Testing a bound from the variance for a quartic single well

(a) A particle on the line has H = −d²/dx² + V with V = x⁴/2 + x/4 (ħ²/2m = 1). E₀ is its lowest energy. The state ψ = φ = e^(−2x²/3) has mean energy η and variance σ². Let C = η − σ. Prove or refute the claim E₀ ≥ C.
(b) A particle on the line has H = −d²/dx² + V with V = x⁴/2 + x (ħ²/2m = 1). The state ψ = φ = e^(−3(x + 1/2)²/4) has mean energy η and variance σ². The rest is as in (a).
(c) A particle on the line has H = −d²/dx² + V with V = x⁴/2 + 4x (ħ²/2m = 1). The state ψ = φ = e^(−(x + 1)²) has mean energy η and variance σ². The rest is as in (a).

Bounds are rounded outwards (lower ones down, upper ones up), and in the proof C is rounded towards E₀. Gaps and percentages come from the rounded numbers as printed.

(a) For ψ = φ = e^(−2x²/3), (H − 1)ψ = (x⁴/2 − 16x²/9 + x/4 + 1/3)φ. Averaging over the normalized φ², x is Gaussian with mean 0 and variance 3/8, so ⟨x⟩ = 0, ⟨x²⟩ = 3/8, ⟨x³⟩ = 0, ⟨x⁴⟩ = 27/64, ⟨x⁵⟩ = 0, ⟨x⁶⟩ = 405/512 and ⟨x⁸⟩ = 8505/4096. Then
  (ψ, (H − 1)ψ) = ⟨x⁴/2 − 16x²/9 + x/4 + 1/3⟩ = 27/128 − 2/3 + 1/3 = −47/384
  ‖(H − 1)ψ‖² = ⟨x⁸/4 − 16x⁶/9 + x⁵/4 + 283x⁴/81 − 8x³/9 − 485x²/432 + x/6 + 1/9⟩ = 8505/16384 − 45/32 + 283/192 − 485/1152 + 1/9 = 4537/16384
so η = 1 − 47/384 = 337/384 and σ² = 4537/16384 − (47/384)² = 1207/4608. So C = 337/384 − √(1207/4608) < 0.3659. Some point of the spectrum lies within σ of η, but it need not be the lowest.

For real W(x), integrating ‖ψ′ + Wψ‖² by parts gives H = A†A + U, with A = d/dx + W and U = V + W′ − W². As A†A ≥ 0, E₀ ≥ inf U, and a number lies under U if the difference can be written with no negative term. With W = ax, U = x⁴/2 − a²x² + x/4 + a, and inf U is largest near a = 0.730. For W = 2x/3,
  W′ = 2/3 and W² = 4x²/9
  U = x⁴/2 − 4x²/9 + x/4 + 2/3
  U − 3/8 = x⁴/2 − 4x²/9 + x/4 + 7/24 = (1/2)(x² − 5/8)² + (13/72)(x + 9/13)² + 49/4992 ≥ 0
so E₀ ≥ 3/8 = 0.375. That exceeds C, so the claim is true here.

Upper bound. The mean energy of any trial state is at least E₀. Take ψ = φ = e^(−3(x + 1/10)²/5), so that ψ′/φ = −6x/5 − 3/25. Averaging over the normalized φ², x is Gaussian with mean −1/10 and variance 5/12, so ⟨x⟩ = −1/10, ⟨x²⟩ = 32/75 and ⟨x⁴⟩ = 8189/15000. Then
  kinetic = ⟨36x²/25 + 36x/125 + 9/625⟩ = 384/625 − 18/625 + 9/625 = 3/5
  potential = ⟨x⁴/2 + x/4⟩ = 8189/30000 − 1/40 = 7439/30000
and E₀ ≤ 3/5 + 7439/30000 = 25439/30000 < 0.8480.

So 0.3750 ≤ E₀ ≤ 0.8480, a gap of 51% of the zero-point energy (0.922). Numerically (uncertified) E₀ ≈ 0.82855. On the same scale the lower bound misses it by 49%, and the upper by 2.1%. C ≈ 0.36581 lies below the numerical E₀ by 50% of that scale. The next level is near 3.01, against η ≈ 0.878.

(b) For ψ = φ = e^(−3(x + 1/2)²/4), (H − 1)ψ = (x⁴/2 − 9x²/4 − 5x/4 − 1/16)φ. Averaging over the normalized φ², x is Gaussian with mean −1/2 and variance 1/3, so ⟨x⟩ = −1/2, ⟨x²⟩ = 7/12, ⟨x³⟩ = −5/8, ⟨x⁴⟩ = 43/48, ⟨x⁵⟩ = −41/32, ⟨x⁶⟩ = 1229/576 and ⟨x⁸⟩ = 46955/6912. Then
  (ψ, (H − 1)ψ) = ⟨x⁴/2 − 9x²/4 − 5x/4 − 1/16⟩ = 43/96 − 21/16 + 5/8 − 1/16 = −29/96
  ‖(H − 1)ψ‖² = ⟨x⁸/4 − 9x⁶/4 − 5x⁵/4 + 5x⁴ + 45x³/8 + 59x²/32 + 5x/32 + 1/256⟩ = 46955/27648 − 1229/256 + 205/128 + 215/48 − 225/64 + 413/384 − 5/64 + 1/256 = 12827/27648
so η = 1 − 29/96 = 67/96 and σ² = 12827/27648 − (29/96)² = 161/432. So C = 67/96 − √(161/432) = 67/96 − √483/36 < 0.09.

With W = bx + a, U = x⁴/2 − b²x² + (1 − 2ab)x + b − a², and inf U is largest near a = 0.537 and b = 0.932. For W = x + 1/2,
  W′ = 1 and W² = x² + x + 1/4
  U = x⁴/2 − x² + 3/4
  U − 1/4 = x⁴/2 − x² + 1/2 = (1/2)(x² − 1)² ≥ 0
so E₀ ≥ 1/4 = 0.25. That exceeds C, so the claim is true here. From above, E₀ ≤ η.

So 0.25 ≤ E₀ ≤ 0.70, a gap of 37% of the zero-point energy (1.23). Numerically (uncertified) E₀ ≈ 0.639. On the same scale the lower bound misses it by 32%, and the upper by 5.0%. C ≈ 0.087 lies below the numerical E₀ by 45% of that scale. The next level is near 2.98, against η ≈ 0.698.

(c) For ψ = φ = e^(−(x + 1)²), (H + 2)ψ = (x⁴/2 − 4x² − 4x)φ. Averaging over the normalized φ², x is Gaussian with mean −1 and variance 1/4, so ⟨x⟩ = −1, ⟨x²⟩ = 5/4, ⟨x³⟩ = −7/4, ⟨x⁴⟩ = 43/16, ⟨x⁵⟩ = −71/16, ⟨x⁶⟩ = 499/64 and ⟨x⁸⟩ = 7193/256. Then
  (ψ, (H + 2)ψ) = ⟨x⁴/2 − 4x² − 4x⟩ = 43/32 − 5 + 4 = 11/32
  ‖(H + 2)ψ‖² = ⟨x⁸/4 − 4x⁶ − 4x⁵ + 16x⁴ + 32x³ + 16x²⟩ = 7193/1024 − 499/16 + 71/4 + 43 − 56 + 20 = 601/1024
so η = −2 + 11/32 = −53/32 and σ² = 601/1024 − (11/32)² = 15/32. So C = −53/32 − √(15/32) = −53/32 − √30/8 < −2.340.

With W = bx² + a, U = (1/2 − b²)x⁴ − 2abx² + (2b + 4)x − a², and inf U is largest near a = 0.839 and b = −0.707. For W = 5/6 − 2x²/3,
  W′ = −4x/3 and W² = 4x⁴/9 − 10x²/9 + 25/36
  U = x⁴/18 + 10x²/9 + 8x/3 − 25/36
  U + 20/9 = x⁴/18 + 10x²/9 + 8x/3 + 55/36 = (x + 1)²[(1/18)(x − 1)² + 7/9] + (4/9)(x + 5/4)² ≥ 0
so E₀ ≥ −20/9 > −2.223. That exceeds C, so the claim is true here. From above, E₀ ≤ η.

So −2.223 ≤ E₀ ≤ −1.656, a gap of 27% of the zero-point energy (2.07). Numerically (uncertified) E₀ ≈ −1.7060. On the same scale the lower bound misses it by 25%, and the upper by 2.4%. C ≈ −2.3409 lies below the numerical E₀ by 31% of that scale. The next level is near 1.98, against η ≈ −1.66.